Two electrons around a nucleus of mass 1: for which nuclear charges is there provably no bound state?

Electrons 1 and 2 move around a nucleus of mass 1, particle 3, whose charge Z > 0 need not be whole. Masses are in units of the electron's. The distances of 1 and 2 from the nucleus are a and b, and from each other u. ∇ acts on the coordinates of all three, and the centre of mass is at rest. E is the bottom of the spectrum. In units of 1/Z bohr and Z² hartree, with λ = 1/Z,
  H = −∇²/2 + V, with V = −1/a − 1/b + λ/u.
With electron 2 in its lowest orbital and electron 1 far away, the energy is E₀ = −1/4, so E ≤ E₀. The task is to prove that E = E₀, so that nothing lies below this threshold, for as small a λ as possible, and without a basis set. A bisection with variational calculations finds E < E₀ up to λ = 1.08 (computed), so no proof can reach that.

The configurations are |a − b| ≤ u ≤ a + b. The cosines of the triangle's angles at 1, 2 and 3 are c₁ = (a² + u² − b²)/(2au), c₂ = (b² + u² − a²)/(2bu) and c = (a² + b² − u²)/(2ab). If E < E₀, the lowest state is unique and has no nodes, so it is a function of a, b and u that is symmetric in a and b. With Δ = ∇²,
  |∇a|² = 2, |∇b|² = 2, |∇u|² = 2, ∇a·∇b = c, ∇a·∇u = c₁, ∇b·∇u = c₂, Δa = 4/a, Δb = 4/b, Δu = 4/u.

The local energy of φ = exp(−S₀ − S) is
  W = Hφ/φ = V + Δ(S₀ + S)/2 − |∇(S₀ + S)|²/2.
For any state ψ of this form, integration by parts gives ⟨ψ|H − W|ψ⟩ = ∫|∇ψ − ψ∇φ/φ|²/2 ≥ 0, so E ≥ inf W (Barta's inequality), and φ need not be normalizable. Here S must be finite inside the region. It may have cusps, but no kink across a surface, which would add a delta function to W. There is nothing to spare far away, so as a → ∞, φ must decay in b exactly as the orbital does, as exp(−b/2). So fix S₀ = ab/(2(a + b)), which does that for either electron, and allow only terms in S that do not disturb it. Write
  u(W − E₀) = M + λ,
where M does not depend on λ. Then E = E₀ whenever λ ≥ −inf M. M is concave in the coefficients of S, so optimizing them is a convex problem with one constraint for each configuration, and only a few constraints are active. Adding a multiple of f to S changes M at the rate u(Δf/2 − ∇(S₀ + S)·∇f). It can raise the best bound by at most its coefficient times the sum of these rates, weighted by the active constraints' Lagrange multipliers. Limits are for ε → 0⁺. Where M diverges, the constraint is that its leading coefficient is not negative, and the rates are those of that coefficient. The rates use the printed coefficients. Multipliers and optimized values are only computed. The multipliers add up to 1, apart from those where M diverges, and negligible ones are left out. “Proved” means that M ≥ the bound, with its denominators cleared, was verified rigorously for all configurations by Bernstein subdivision. Proved bounds on M are rounded down, and the final limit on Z is rounded to the safe side.

With S = 0,
  M = −u/a − u/b + u/4 + u(2a⁴ + a³b + ab³ − abu² + 2b⁴)/(2ab(a + b)³) − u(2a⁴ + a³b + ab³ − abu² + 2b⁴)/(8(a + b)⁴).
Start with S = α ln(5 + a + b).
With α = 0.9, M ≥ −2.67 is proved, which covers λ ≥ 2.67.
At the optimum, the active constraint is:
  (1) a = 1/ε + 1.33, b = 1.33, u = 1/ε (particle 1 far away, in line on the same side of 3): M → α/266 − 2.67, multiplier 1

Each new term comes from a scan of simple ones, whose constants, like that in the starting S, are sized from a computed bound state of a related system. Every candidate in turn is added, with all the coefficients roughly optimized, and one is picked by how much it narrows the gap to λ = 1.08, with a penalty for a long Δf. The other candidates shown are sampled afterwards, favouring those that gain, but leaving out any that beat it or nearly tie. Pairs of the candidates shown are tried too, though some may be skipped. A pair is kept only if it looks clearly better than those tried that include the term picked and have no tiny coefficient. The search also tries dropping a term that it added earlier, or changing any constant in it. These tries are reported only when they are adopted.

Round 1. About 30 candidates are tried for a term βf, including these:
  f = ab/(10 + a² + b²), Δf = 4a/(b(10 + a² + b²)) + 4b/(a(10 + a² + b²)) + 2c/(10 + a² + b²) − 40ab/(10 + a² + b²)² − 4a²c/(10 + a² + b²)² − 4b²c/(10 + a² + b²)² + 16a³b/(10 + a² + b²)³ + 16ab³/(10 + a² + b²)³ + 16a²b²c/(10 + a² + b²)³.
  f = ln(10 + a + b + u), Δf = 4/(a(10 + a + b + u)) + 4/(b(10 + a + b + u)) + 4/(u(10 + a + b + u)) − 2(3 + c + c₁ + c₂)/(10 + a + b + u)².
  f = ab/(20 + a + b)³, Δf = 4a/(b(20 + a + b)³) + 4b/(a(20 + a + b)³) + 2c/(20 + a + b)³ − 6a(4 + c)/(20 + a + b)⁴ − 6b(4 + c)/(20 + a + b)⁴ + 24ab(2 + c)/(20 + a + b)⁵.
  f = ln(20 + u), Δf = 4/(u(20 + u)) − 2/(20 + u)².
  f = a³b³/(a + b)⁵, Δf = 24a³b/(a + b)⁵ + 24ab³/(a + b)⁵ + 18a²b²c/(a + b)⁵ − 10a³b²(8 + 3c)/(a + b)⁶ − 10a²b³(8 + 3c)/(a + b)⁶ + 60a³b³(2 + c)/(a + b)⁷.
With all the coefficients optimized again:
  f | rate at (1) | best β | bound
  ab/(10 + a² + b²) | 0.50 | 1.1 | −2.42
  ln(10 + a + b + u) | 0.25 | 3.2 | −2.08
  ab/(20 + a + b)³ | 0 | no gain (meaning under about 1% of what is left to gain)
  ln(20 + u) | 0.5 | 1.8 | −2.05
  a³b³/(a + b)⁵ | 0 | no gain
Keep ln(20 + u), so that S = α ln(5 + a + b) + β ln(20 + u).
With β = 2 and α = 2, M ≥ −2.09 is proved, which covers λ ≥ 2.09.
At the optimum, the active constraints are:
  (1) a = 56.43, b = 1.73, u = 55.34 (50° apart as seen from 3): multiplier 0.73
  (2) a = 1/ε + 1.85, b = 1.85, u = 1/ε + 3.7 (particle 1 far away, in line on opposite sides of 3): M → 43α/74 − β/2 − 43/20, multiplier 0.27

Round 2. About 30 candidates are tried for a term γf, including these:
  f = a²b²/(2 + a + b)³, Δf = 12a²/(2 + a + b)³ + 12b²/(2 + a + b)³ + 8abc/(2 + a + b)³ − 12a²b(3 + c)/(2 + a + b)⁴ − 12ab²(3 + c)/(2 + a + b)⁴ + 24a²b²(2 + c)/(2 + a + b)⁵.
  f = ab/(30 + a² + b²), Δf = 4a/(b(30 + a² + b²)) + 4b/(a(30 + a² + b²)) + 2c/(30 + a² + b²) − 40ab/(30 + a² + b²)² − 4a²c/(30 + a² + b²)² − 4b²c/(30 + a² + b²)² + 16a³b/(30 + a² + b²)³ + 16ab³/(30 + a² + b²)³ + 16a²b²c/(30 + a² + b²)³.
  f = (a − b)²/(5 + u)², Δf = 8(a − b)/(a(5 + u)²) − 8(a − b)/(b(5 + u)²) + 4(2 − c)/(5 + u)² − 8(a − b)²/(u(5 + u)³) + 8(a − b)(c₂ − c₁)/(5 + u)³ + 12(a − b)²/(5 + u)⁴.
  f = 1/(20 + u), Δf = 4/(20 + u)³ − 4/(u(20 + u)²).
  f = (a² + b² − u²)/(2 + a + b)², Δf = 12/(2 + a + b)² − 8(a² + b² − u²)/(a(2 + a + b)³) − 8(a² + b² − u²)/(b(2 + a + b)³) − 8a(2 + c)/(2 + a + b)³ − 8b(2 + c)/(2 + a + b)³ + 8u(c₁ + c₂)/(2 + a + b)³ + 12(2 + c)(a² + b² − u²)/(2 + a + b)⁴.
  f = (a² + b² − u²)/(10 + a + b)², Δf = 12/(10 + a + b)² − 8(a² + b² − u²)/(a(10 + a + b)³) − 8(a² + b² − u²)/(b(10 + a + b)³) − 8a(2 + c)/(10 + a + b)³ − 8b(2 + c)/(10 + a + b)³ + 8u(c₁ + c₂)/(10 + a + b)³ + 12(2 + c)(a² + b² − u²)/(10 + a + b)⁴.
With all the coefficients optimized again:
  f | rates at (1), (2) | weighted sum | best γ | bound
  a²b²/(2 + a + b)³ | 1.7, 2.3 | 1.9 | 0.37 | −1.74
  ab/(30 + a² + b²) | 0.14, 0.081 | 0.12 | 0.78 | −2.00
  (a − b)²/(5 + u)² | −1.2, 1.8 | −0.39 | −0.28 | −2.00
  1/(20 + u) | −0.0023, 0 | −0.0017 | −11 | −2.04
  (a² + b² − u²)/(2 + a + b)² | −1.2, 2 | −0.34 | −0.27 | −2.00
  (a² + b² − u²)/(10 + a + b)² | −0.90, 2 | −0.12 | no gain
Keep a²b²/(2 + a + b)³, so that S = α ln(5 + a + b) + β ln(20 + u) + γa²b²/(2 + a + b)³.
With γ = 0.4, β = 1.8 and α = 1.8, M ≥ −1.77 is proved, which covers λ ≥ 1.77.
At the optimum, the active constraints are:
  (1) a = 2.4, b = 2.4, u = 4.8 (in line on opposite sides of 3): multiplier 0.58
  (2) a = 36.06, b = 2.56, u = 34.73 (57° apart as seen from 3): multiplier 0.42

Round 3. About 30 candidates are tried for a term δf, including these:
  f = ab/(10 + a² + b²).
  f = ln(5 + u), Δf = 4/(u(5 + u)) − 2/(5 + u)².
  f = ab/(2 + a + b)³, Δf = 4a/(b(2 + a + b)³) + 4b/(a(2 + a + b)³) + 2c/(2 + a + b)³ − 6a(4 + c)/(2 + a + b)⁴ − 6b(4 + c)/(2 + a + b)⁴ + 24ab(2 + c)/(2 + a + b)⁵.
  f = ln(2 + u), Δf = 4/(u(2 + u)) − 2/(2 + u)².
  f = a²b²/(10 + a + b)³, Δf = 12a²/(10 + a + b)³ + 12b²/(10 + a + b)³ + 8abc/(10 + a + b)³ − 12a²b(3 + c)/(10 + a + b)⁴ − 12ab²(3 + c)/(10 + a + b)⁴ + 24a²b²(2 + c)/(10 + a + b)⁵.
  f = 1/(5 + a + b + u), Δf = −4/(a(5 + a + b + u)²) − 4/(b(5 + a + b + u)²) − 4/(u(5 + a + b + u)²) + 4(3 + c + c₁ + c₂)/(5 + a + b + u)³.
With all the coefficients optimized again:
  f | rates at (1), (2) | weighted sum | best δ | bound
  ab/(10 + a² + b²) | −0.36, −0.24 | −0.31 | −0.46 | −1.65
  ln(5 + u) | −0.24, 0.15 | −0.076 | −0.93 | −1.70
  ab/(2 + a + b)³ | −0.027, −0.0057 | −0.018 | −7.2 | −1.62
  ln(2 + u) | −0.37, 0.17 | −0.14 | −0.66 | −1.69
  a²b²/(10 + a + b)³ | 0.013, 0.084 | 0.043 | no gain
  1/(5 + a + b + u) | 0.0013, 0.0028 | 0.0019 | no gain
Keep ab/(2 + a + b)³, so that S = α ln(5 + a + b) + β ln(20 + u) + γa²b²/(2 + a + b)³ + δab/(2 + a + b)³.
With δ = −7, γ = 0.4, β = 1.6 and α = 1.63, M ≥ −1.64 is proved, which covers λ ≥ 1.64.
At the optimum, the active constraints are:
  (1) a = 37.03, b = 2.53, u = 35.99 (64° apart as seen from 3): multiplier 0.506
  (2) a = 2.62, b = 2.43, u = 5.05 (in line on opposite sides of 3): multiplier 0.46
  (3) a = 1/ε + 4.03, b = 4.03, u = 1/ε + 8 (particle 1 far away, 170° apart as seen from 3): M → −9α/806 − 397β/806 − 2.06γ + 0.03, multiplier 0.02
  (4) a = 1/ε + 4, b = 4, u = 1/ε + 2 (particle 1 far away, 60° apart as seen from 3): M → −3α/4 + β/4 − 2γ, multiplier 0.01
  (5) a = 1.02, b = 0.02, u = 1 (in line on the same side of 3): multiplier 0.004

Round 4. About 25 candidates are tried for a term ηf, including these:
  f = a³b³/(a + b)⁵.
  f = ab/(10 + a + b)³, Δf = 4a/(b(10 + a + b)³) + 4b/(a(10 + a + b)³) + 2c/(10 + a + b)³ − 6a(4 + c)/(10 + a + b)⁴ − 6b(4 + c)/(10 + a + b)⁴ + 24ab(2 + c)/(10 + a + b)⁵.
  f = ln(5 + u).
  f = ln(2 + u).
  f = 1/(5 + a + b + u).
  f = 1/(2 + a + b), Δf = −4/(a(2 + a + b)²) − 4/(b(2 + a + b)²) + 4(2 + c)/(2 + a + b)³.
With all the coefficients optimized again:
  f | rates at (1), (2), (3), (4), (5) | weighted sum | best η | bound
  a³b³/(a + b)⁵ | 0.125, −0.212, 0, 0, 0.193 | −0.033 | no gain
  ab/(10 + a + b)³ | −0.0031, −0.00090, 0, 0, 0.075 | −0.0017 | −34 | −1.59
  ln(5 + u) | 0.11, −0.22, −0.49, 0.25, 0.32 | −0.052 | −0.29 | −1.61
  ln(2 + u) | 0.12, −0.35, −0.49, 0.25, 0.58 | −0.11 | −0.13 | −1.61
  1/(5 + a + b + u) | 0.0025, 0.00078, 0, 0, −2.0 | −0.0064 | −7.8 | −1.60
  1/(2 + a + b) | 0.013, −0.057, 0, 0, −11 | −0.064 | −4.1 | −1.52
Keep 1/(2 + a + b), so that S = α ln(5 + a + b) + β ln(20 + u) + γa²b²/(2 + a + b)³ + δab/(2 + a + b)³ + η/(2 + a + b).
With η = −4, δ = −12, γ = 0.47, β = 1 and α = 1.04, M ≥ −1.54 is proved, which covers λ ≥ 1.54.
At the optimum, the active constraints are:
  (1) a = 9.22, b = 1.53, u = 9.12 (81° apart as seen from 3): multiplier 0.9
  (2) a = 1/ε + 5.8, b = 5.8, u = 1/ε + 5.3 (particle 1 far away, 85° apart as seen from 3): M → −81α/116 + 5β/116 − 5.6γ + 1.8, multiplier 0.05
  (3) a = 1/ε + 5.8, b = 5.8, u = 1/ε + 2 (particle 1 far away, 49° apart as seen from 3): M → −57α/58 + 19β/58 − 5.6γ + 1.8, multiplier 0.03
  (4) a = 1/ε + 5.6, b = 5.6, u = 1/ε + 11 (particle 1 far away, 165° apart as seen from 3): M → −9α/56 − 27β/56 − 5.2γ + 1.6, multiplier 0.02
  (5) a = 3 + ε, b = ε, u = 3 (particle 2 at 3, in line on the same side of 3): εM → 3α/4 + 18δ/125 − 6η/25, multiplier 0.023

Round 5. About 25 candidates are tried for a term ζf, including these:
  f = (a − b)²/(2 + u)², Δf = 8(a − b)/(a(2 + u)²) − 8(a − b)/(b(2 + u)²) + 4(2 − c)/(2 + u)² − 8(a − b)²/(u(2 + u)³) + 8(a − b)(c₂ − c₁)/(2 + u)³ + 12(a − b)²/(2 + u)⁴.
  f = ln(2 + u).
  f = a²b²/(20 + a + b)³, Δf = 12a²/(20 + a + b)³ + 12b²/(20 + a + b)³ + 8abc/(20 + a + b)³ − 12a²b(3 + c)/(20 + a + b)⁴ − 12ab²(3 + c)/(20 + a + b)⁴ + 24a²b²(2 + c)/(20 + a + b)⁵.
  f = (a² + b² − u²)/(2 + a + b)².
  f = a³b³/(a + b)⁵.
  f = ab/(30 + a² + b²).
  f = (a − b)²/(20 + u)², Δf = 8(a − b)/(a(20 + u)²) − 8(a − b)/(b(20 + u)²) + 4(2 − c)/(20 + u)² − 8(a − b)²/(u(20 + u)³) + 8(a − b)(c₂ − c₁)/(20 + u)³ + 12(a − b)²/(20 + u)⁴.
With all the coefficients optimized again:
  f | rates at (1), (2), (3), (4), (5) | weighted sum | best ζ | bound
  (a − b)²/(2 + u)² | −0.25, 1.1, 0, 3.2, −1.4 | −0.14 | −0.13 | −1.509
  ln(2 + u) | −0.046, 0.043, 0.33, −0.48, 0 | −0.039 | −0.15 | −1.515
  a²b²/(20 + a + b)³ | 0.064, −5.6, −5.6, −5.2, 0 | −0.49 | −0.22 | −1.467
  (a² + b² − u²)/(2 + a + b)² | −0.21, −0.17, −1.3, 1.9, 0 | −0.20 | −0.26 | −1.475
  a³b³/(a + b)⁵ | 0.27, 0, 0, 0, 0 | 0.24 | 0.19 | −1.487
  ab/(30 + a² + b²) | 0.18, −0.66, −0.66, −0.64, 0.46 | 0.11 | 0.32 | −1.495
  (a − b)²/(20 + u)² | −0.043, 1.1, 0, 3.2, −0.068 | 0.079 | no gain
Keep a²b²/(20 + a + b)³, so that S = α ln(5 + a + b) + β ln(20 + u) + γa²b²/(2 + a + b)³ + δab/(2 + a + b)³ + η/(2 + a + b) + ζa²b²/(20 + a + b)³.
With ζ = −0.2, η = −6, δ = −15, γ = 0.64, β = 0.9 and α = 1.01, M ≥ −1.48 is proved, which covers λ ≥ 1.48.
At the optimum, the active constraints are:
  (1) a = 3.16, b = 3.16, u = 5.44 (119° apart as seen from 3): multiplier 0.44
  (2) a = 10.54, b = 1.63, u = 9.53 (48° apart as seen from 3): multiplier 0.29
  (3) a = 3.45, b = 2.95, u = 5.57 (121° apart as seen from 3): multiplier 0.23
  (4) a = 103.4, b = 3.4, u = 100 (in line on the same side of 3): multiplier 0.04
  (5) a = 4 + ε, b = ε, u = 4 (particle 2 at 3, in line on the same side of 3): εM → 8α/9 + 4δ/27 − 2η/9, multiplier 0.07

Round 6. About 25 candidates are tried for a term κf, including these:
  f = 1/(5 + a + b + u).
  f = 1/(10 + a + b + u), Δf = −4/(a(10 + a + b + u)²) − 4/(b(10 + a + b + u)²) − 4/(u(10 + a + b + u)²) + 4(3 + c + c₁ + c₂)/(10 + a + b + u)³.
  f = ln(5 + a + b + u), Δf = 4/(a(5 + a + b + u)) + 4/(b(5 + a + b + u)) + 4/(u(5 + a + b + u)) − 2(3 + c + c₁ + c₂)/(5 + a + b + u)².
  f = 1/(2 + u), Δf = 4/(2 + u)³ − 4/(u(2 + u)²).
  f = ab/(10 + a² + b²).
  f = ln(2 + u).
  f = ab/(10 + a + b)³.
With all the coefficients optimized again:
  f | rates at (1), (2), (3), (4), (5) | weighted sum | best κ | bound
  1/(5 + a + b + u) | 0.012, 0.0024, 0.012, 0.0011, −0.047 | 0.0055 | 9.4 | −1.44
  1/(10 + a + b + u) | 0.0059, 0.0012, 0.0058, 0.0010, −0.025 | 0.0026 | 15 | −1.44
  ln(5 + a + b + u) | −0.12, −0.0092, −0.12, −0.21, 0.62 | −0.048 | −0.98 | −1.44
  1/(2 + u) | 0.055, −0.011, 0.055, −0.0046, 0 | 0.033 | 2.5 | −1.41
  ab/(10 + a² + b²) | −0.42, 0.099, −0.41, −0.40, 1.2 | −0.18 | −0.38 | −1.45
  ln(2 + u) | −0.31, 0.19, −0.32, 0.48, 0 | −0.14 | −0.50 | −1.43
  ab/(10 + a + b)³ | −0.0017, −0.00070, −0.0017, −0.0027, 0.012 | −0.00061 | −36 | −1.45
Keep 1/(2 + u), so that S = α ln(5 + a + b) + β ln(20 + u) + γa²b²/(2 + a + b)³ + δab/(2 + a + b)³ + η/(2 + a + b) + ζa²b²/(20 + a + b)³ + κ/(2 + u).
With κ = 2.6, ζ = −0.4, η = −5, δ = −13, γ = 0.75, β = 1.09 and α = 0.93, M ≥ −1.42 is proved, which covers λ ≥ 1.42.
At the optimum, the active constraints are:
  (1) a = 7.07, b = 1.18, u = 5.89 (in line on the same side of 3): multiplier 0.38
  (2) a = 3.48, b = 3.12, u = 6.06 (133° apart as seen from 3): multiplier 0.35
  (3) a = 42.12, b = 3.42, u = 42.47 (94° apart as seen from 3): multiplier 0.22
  (4) a = 1/ε + 2.4, b = 2.4, u = 1/ε + 4.8 (particle 1 far away, in line on opposite sides of 3): M → α/3 − β/2 + 6γ/5 + 6ζ/5 − 8/5, multiplier 0.05
  (5) a = 4 + ε, b = ε, u = 4 (particle 2 at 3, in line on the same side of 3): εM → 8α/9 + 4δ/27 − 2η/9, multiplier 0.048

Round 7. About 17 candidates are tried for a term νf, including these:
  f = 1/(30 + a + b + u), Δf = −4/(a(30 + a + b + u)²) − 4/(b(30 + a + b + u)²) − 4/(u(30 + a + b + u)²) + 4(3 + c + c₁ + c₂)/(30 + a + b + u)³.
  f = 1/(20 + u).
  f = ab/(20 + a + b)³.
  f = (a − b)²/(20 + u)².
Two more from the sample are left out, because their weighted sums of rates are unreliable.
With all the coefficients optimized again:
  f | rates at (1), (2), (3), (4), (5) | weighted sum | best ν | bound
  1/(30 + a + b + u) | −0.0017, 0.00025, 0.0017, 0, −0.0055 | −0.00045 | −23 | −1.399
  1/(20 + u) | −0.0054, 0.0030, 0.0012, 0, 0 | −0.00074 | −9.5 | −1.402
  ab/(20 + a + b)³ | 0.00054, −0.00021, −0.0028, 0, 0.0023 | −0.00037 | −100 | −1.386
  (a − b)²/(20 + u)² | −0.12, 0.048, 0.46, 2.3, −0.11 | 0.18 | 0.22 | −1.395
Keep ab/(20 + a + b)³, so that S = α ln(5 + a + b) + β ln(20 + u) + γa²b²/(2 + a + b)³ + δab/(2 + a + b)³ + η/(2 + a + b) + ζa²b²/(20 + a + b)³ + κ/(2 + u) + νab/(20 + a + b)³.
With ν = −100, κ = 3, ζ = −0.6, η = −4, δ = −11.3, γ = 0.94, β = 1.151 and α = 1.16, M ≥ −1.41 is proved, which covers λ ≥ 1.41.

In all, S = 1.16 ln(5 + a + b) + 1.151 ln(20 + u) + 0.94a²b²/(2 + a + b)³ − 11.3ab/(2 + a + b)³ − 4/(2 + a + b) − 0.6a²b²/(20 + a + b)³ + 3/(2 + u) − 100ab/(20 + a + b)³
proves that no such state lies below the threshold if Z ≤ 0.709.